Handy–Bessis bounds for the well 0.1x⁴ − 0.5x³ + 10x²

A particle on the whole line has H = ½p² + V, with V = 0.1x⁴ − 0.5x³ + 10x² and ħ = m = 1. Bound the lowest level, E₀.

Bounds, including derived ones, are rounded outwards (lower ones down, upper ones up). Widths come from the printed numbers.

The lowest state has no node, so μₜ = ∫xᵗψ dx are the moments of a positive measure. For a test function h, (H − E)h = R with
  R = −0.5h″ + (0.1x⁴ − 0.5x³ + 10x² − E)h.
At E = E₀, ∫Rψ dx = 0. Taking h = xᵗ gives
  0.1μₜ₊₄ − 0.5μₜ₊₃ + 10μₜ₊₂ − Eμₜ − 0.5t(t − 1)μₜ₋₂ = 0
With μ₀ = 1, in terms of E, μ₁, μ₂ and μ₃,
  μ₄ = 10E − 100μ₂ + 5μ₃
  μ₅ = 50E + 10Eμ₁ − 500μ₂ − 75μ₃
  μ₆ = 10 − 750E + 50Eμ₁ + 7500μ₂ + 10Eμ₂ − 875μ₃
  μ₇ = 50 − 8750E + 30μ₁ − 750Eμ₁ + 87500μ₂ + 50Eμ₂ + 3125μ₃ + 10Eμ₃

Their Hankel matrix must be positive. For instance,
  μ₂μ₄ − μ₃² = 10Eμ₂ − 100μ₂² + 5μ₂μ₃ − μ₃² ≥ 0
Where that fails, some h has R > 0, which the integral above forbids at E₀. At E = 1,
  h = x⁴ − 2x² + 1.7
  h″ = 12x² − 4
  R = 0.1x⁸ − 0.5x⁷ + 9.8x⁶ + x⁵ − 20.83x⁴ − 0.85x³ + 13x² + 0.3
R is positive, with minimum 0.30 at x = 0. As h > 0 too, the local energy E + R/h exceeds E, and E₀ > 1 (Barta).
At E = 3.3,
  h = x⁶ − 4x⁴ + 6x² − 2.7
  h″ = 30x⁴ − 48x² + 12
  R = 0.1x¹⁰ − 0.5x⁹ + 9.6x⁸ + 2x⁷ − 42.7x⁶ − 3x⁵ + 57.93x⁴ + 1.35x³ − 22.8x² + 2.91
R is positive, with minimum 0.092 at x ≈ −0.525. Here h changes sign at x ≈ ±0.876. Kept only where h < 0, so that hR < 0, the test function is a trial state of energy below E, so E₀ < 3.3.
The table has the best bounds found as more moments are used, each with an exactly checked h. Diagonalization guides the search for E. The interval's width is relative to the first excitation energy, E₁ − E₀ ≈ 4.48.

moments up to | matrix size | E₀ | width | seconds
x⁴ | 3 | ≥ −0.1 | — | 0.02
x⁶ | 4 | ≥ −0.1 | — | 0.02
x⁸ | 5 | ≥ 1.4 | — | 0.03
x¹⁰ | 6 | [1.4, 3.0] | 0.36 | 0.04
x¹² | 7 | [2.04, 3.0] | 0.21 | 0.04
x¹⁴ | 8 | [2.04, 2.34] | 0.067 | 0.05
x¹⁶ | 9 | [2.205, 2.33] | 0.028 | 0.06
x²⁰ | 11 | [2.2341, 2.252] | 0.0040 | 0.08
x²⁴ | 13 | [2.2382, 2.2406] | 5.4×10⁻⁴ | 0.1
x²⁸ | 15 | [2.23886, 2.23915] | 6.5×10⁻⁵ | 0.1
x³² | 17 | [2.238945, 2.238980] | 7.8×10⁻⁶ | 0.2
x⁴⁰ | 21 | [2.23895729, 2.23895777] | 1.1×10⁻⁷ | 0.4

Any positive factor may multiply both the measure and the test function, which changes the recursion. With moments up to x¹⁴, and factors scaled to the diagonalized state's size:

factor | E₀ | width
exp(−x²) | [2.233, 2.2401] | 0.0016
exp(−2x²) | [2.23895738, 2.2389597] | 5.2×10⁻⁷
exp(−6x²) | ≤ 2.30 | —

With the factor exp(−2x²),
  R = −0.5h″ + 4xh′ + (0.1x⁴ − 0.5x³ + 2x² + 2 − E)h
  0.1μₜ₊₄ − 0.5μₜ₊₃ + 2μₜ₊₂ + [2(2t + 1) − E]μₜ − 0.5t(t − 1)μₜ₋₂ = 0
At E = 2.233,
  h = x⁴ + x³ − 7x² + 0.82x + 29.8
  h′ = 4x³ + 3x² − 14x + 0.82
  h″ = 12x² + 6x − 14
  R = 0.1x⁸ − 0.4x⁷ + 0.8x⁶ + 5.582x⁵ + 4.337x⁴ − 1.493x³ − 0.769x² + 0.08894x + 0.0566
R is positive, with minimum 0.021 at x ≈ −0.261. Also h > 0, so E₀ > 2.233.
At E = 2.27,
  h = x² − 0.07x − 3.9
  h′ = 2x − 0.07
  h″ = 2
  R = 0.1x⁶ − 0.507x⁵ + 1.645x⁴ + 1.81x³ − 0.07x² − 0.2611x + 0.053
R is positive, with minimum 0.015 at x ≈ 0.208. Here h changes sign at x ≈ −1.94 and 2.01, so E₀ < 2.27.

moments up to | E₀ with this factor | width | seconds
x⁴ | ≥ 1.99 | — | 0.02
x⁶ | [1.99, 2.265] | 0.061 | 0.02
x⁸ | [2.2345, 2.252] | 0.0039 | 0.02
x¹⁰ | [2.23857, 2.2395] | 2.1×10⁻⁴ | 0.02
x¹² | [2.238918, 2.238964] | 1.0×10⁻⁵ | 0.03
x¹⁴ | [2.23895738, 2.2389597] | 5.2×10⁻⁷ | 0.03
x¹⁶ | [2.23895741, 2.23895754] | 2.9×10⁻⁸ | 0.04

Perturbation theory about the oscillator 8x², whose lowest state is exp(−2x²), multiplies that state by 1 + h₁ + h₂ + …, with
  h₁ = (60x − 489x² + 80x³ − 12x⁴)/1920
  h₂ = (−59760x + 133929x² − 99240x³ + 258279x⁴ − 80832x⁵ + 18232x⁶ − 1920x⁷ + 144x⁸)/7372800
Its partial sums, of the terms as rounded, compare with the best bounds on E₀ as follows.

order | energy term | sum | (sum − nearer bound)/(E₁ − E₀)
0 and 1 | 2.2546875 | 2.2546875 | 0.0035
2 | ≈ −0.0181653 | 2.2365222 | −5.4×10⁻⁴
3 | ≈ 0.0029664 | 2.2394886 | 1.2×10⁻⁴
4 | ≈ −0.0006704 | 2.2388182 | −3.1×10⁻⁵
5 | ≈ 0.0001798 | 2.2389980 | 9.0×10⁻⁶
6 | ≈ −0.0000532 | 2.2389448 | −2.8×10⁻⁶

Let E* be the lowest level for V = 0.1x⁴ − 0.25x³ + 10x². With test functions exp(−2x²) h,
  R = −0.5h″ + 4xh′ + (0.1x⁴ − 0.25x³ + 2x² + 2 − E)h
  0.1μₜ₊₄ − 0.25μₜ₊₃ + 2μₜ₊₂ + [2(2t + 1) − E]μₜ − 0.5t(t − 1)μₜ₋₂ = 0
  μ₄ = −20 + 10E − 20μ₂ + 2.5μ₃
  μ₅ = −50 + 25E − 60μ₁ + 10Eμ₁ − 50μ₂ − 13.75μ₃
  μ₆ = 285 − 137.5E − 150μ₁ + 25Eμ₁ + 175μ₂ + 10Eμ₂ − 84.375μ₃
At E = 2.237,
  h = x⁴ + 0.6x³ − 9x² + 0.5x + 37.9
  h′ = 4x³ + 1.8x² − 18x + 0.5
  h″ = 12x² + 3.6x − 18
  R = 0.1x⁸ − 0.19x⁷ + 0.95x⁶ + 3.5x⁵ + 1.428x⁴ − 1.4172x³ − 0.067x² + 0.0815x + 0.0177
R is positive, with minimum 0.0092 at x ≈ −0.146. Also h > 0, so E* > 2.237.
At E = 2.26,
  h = x² − 0.03x − 4
  h′ = 2x − 0.03
  h″ = 2
  R = 0.1x⁶ − 0.253x⁵ + 1.6075x⁴ + 0.94x³ − 0.26x² − 0.1122x + 0.04
R is positive, with minimum 0.016 at x ≈ 0.234. Here h changes sign at x ≈ −1.99 and 2.02, so E* < 2.26.
Moments up to x¹⁶ put E* in [2.23959214, 2.23959219], and E* − E₀ in [0.00063460, 0.00063478].